Bounds on ground-state correlations in the spinless model with two repulsions on the two-leg ladder at n = 1/3

Spinless fermions move on an infinite one-dimensional lattice with sites A and B in each cell. Each cell's bonds, with the far end's cell offset in brackets, are of three types:
  α (legs): A–A(1), B–B(1), with t = 1, V = 1
  β (rungs): A–B, with t = 2, V = 1
  γ (farther pairs): A–B(1), B–A(1), with t = 0, V = 0.25
Each site has five bonds.

  H = Σ_bonds [−t T_ij + V n_i n_j],

with T_ij = c†_i c_j + h.c. and n_i = c†_i c_i. There are n = 1/3 fermions per site, or 2/3 per cell, and e is the ground-state energy per site. What can be proved about ⟨n(A0) n(B0)⟩ and ⟨T(A0,A1)⟩ and about other local means, in any ground state averaged over the translations and point symmetries of H? Sites are named by position, so B1 is site B of cell 1.

Bounds and proved ranges are rounded outwards (lower ends down, upper ends up), and a tiny safety margin can shift even round values. Percentages and ratios come from the printed numbers.

The state's expectation values (moments) have the given density, and obey four more kinds of constraint. Minimizing and maximizing a mean over all symmetric moments that do so is a semidefinite program, whose dual certifies the range.

Positivity: ⟨O†O⟩ ≥ 0 for every O on one bond, and for all linear combinations of the following. Operators are taken from windows: those of radius 0 to 7, counted in bonds, around the site A0 hold 1, 6, 10, 14, 18, 22, 26 and 30 sites. The largest supplies c_i. That of radius 2 supplies n_i; c†_i c_j; c_i c_j; ñ_i c_j; ñ_i c_l. Here a pair i, j is a bond; l is two bonds from i; ñ_i = n_i − ½. Adjoints are included. Positivity is also imposed for all O on the sites A0 B0 A1 B1 A2 B2. These involve 499 moments and give e ≥ −0.83527.

Energy: a ground state lies below every trial state. Uncorrelated sites, filled at random, have energy 7/36. A Hartree–Fock state with about equal densities on all sites gives e ≤ −0.82718. Matrix-product states of bond dimension 16, 40 and 100 give e ≤ −0.83114, −0.83136 and −0.83138. So the moments' energy is held below −0.83138.

Stationarity: ⟨[H, O]⟩ = 0 for every number-conserving O. A search among O of low degree gave 13 independent equations with no new moments, raising the bound to −0.83523.

Stability: the state is a ground state of H − μN for some chemical potential μ, so ⟨O†[H − μN, O]⟩ ≥ 0. This is imposed for linear combinations of one-site operators from the window of radius 2. Since μ is unknown, they have to conserve N. For Hermitian O it is the sum rule ⟨[O, [H, O]]⟩ ≥ 0:
  O = n(A0) gives 2⟨T(A0,B0)⟩ + 2⟨T(A0,A1)⟩ ≥ 0.

The table has the proved ranges as constraints are added, and then as some are weakened again.
constraints | ⟨n(A0) n(B0)⟩ | ⟨T(A0,A1)⟩ | seconds
single bonds and energy | 0.0000 to 0.2008 | 0.1647 to 0.6667 | <0.1
positivity and energy | 0.0000 to 0.0049 | 0.2684 to 0.2898 | 4
+ stationarity | 0.0000 to 0.0041 | 0.2702 to 0.2893 | 5
+ stability | 0.0000 to 0.0041 | 0.2702 to 0.2893 | 4
no energy ceiling | 0.0000 to 0.3334 | −0.0001 to 0.5539 | 3
no energy ceiling and no stability | 0.0000 to 0.3334 | −0.5519 to 0.5539 | 4
For ⟨n(A0) n(B0)⟩, stationarity narrows the range by 16%. With no ceiling it is 81 times as wide. For ⟨T(A0,A1)⟩, stationarity narrows the range by 11%. With no ceiling it is 29 times as wide, and there stability cuts 50% of the range.

With all constraints, the proved ranges are these, beside uncertified values.
mean | bonds apart | proved range | best trial state | mean field
⟨T(A0,A1)⟩ | 1 | 0.2702 to 0.2893 | 0.2745 | 0.2757
⟨T(A0,B0)⟩ | 1 | 0.645 to 0.665 | 0.664 | 0.667
⟨T(A0,B1)⟩ | 1 | 0.2691 to 0.2788 | 0.2740 | 0.2757
⟨T(A0,B2)⟩ | 2 | −0.145 to −0.125 | −0.136 | −0.138
⟨T(A0,A2)⟩ | 2 | −0.145 to −0.124 | −0.136 | −0.138
⟨T(A0,A3)⟩ | 3 | −0.017 to 0.012 | 0.0001 | 0.000
⟨T(A0,B3)⟩ | 3 | −0.018 to 0.013 | 0.0003 | 0.000
⟨T(A0,B4)⟩ | 4 | 0.046 to 0.089 | 0.067 | 0.069
⟨n(A0) n(B0)⟩ | 1 | 0.0000 to 0.0041 | 0.00003 | 0.0000
⟨n(A0) n(B1)⟩ | 1 | 0.092 to 0.103 | 0.098 | 0.092
⟨n(A0) n(A1)⟩ | 1 | 0.0758 to 0.0856 | 0.0824 | 0.0921
⟨n(A0) n(A2)⟩ | 2 | 0.097 to 0.117 | 0.107 | 0.106
⟨n(A0) n(B2)⟩ | 2 | 0.097 to 0.116 | 0.108 | 0.106
⟨n(A0) n(B3)⟩ | 3 | 0.085 to 0.136 | 0.112 | 0.111
⟨n(A0) n(A3)⟩ | 3 | 0.086 to 0.137 | 0.113 | 0.111

The ranges prove, for instance, ⟨T(A0,B0)⟩ > ⟨T(A0,A1)⟩, ⟨T(A0,B0)⟩ > ⟨T(A0,B1)⟩, ⟨n(A0) n(B1)⟩ > ⟨n(A0) n(B0)⟩ and ⟨n(A0) n(B1)⟩ > ⟨n(A0) n(A1)⟩. They exclude the mean-field value of ⟨T(A0,B0)⟩ and ⟨n(A0) n(A1)⟩. The energy itself is known to 0.38% of the 1.02582 gained over the uncorrelated sites: −0.83523 ≤ e ≤ −0.83138.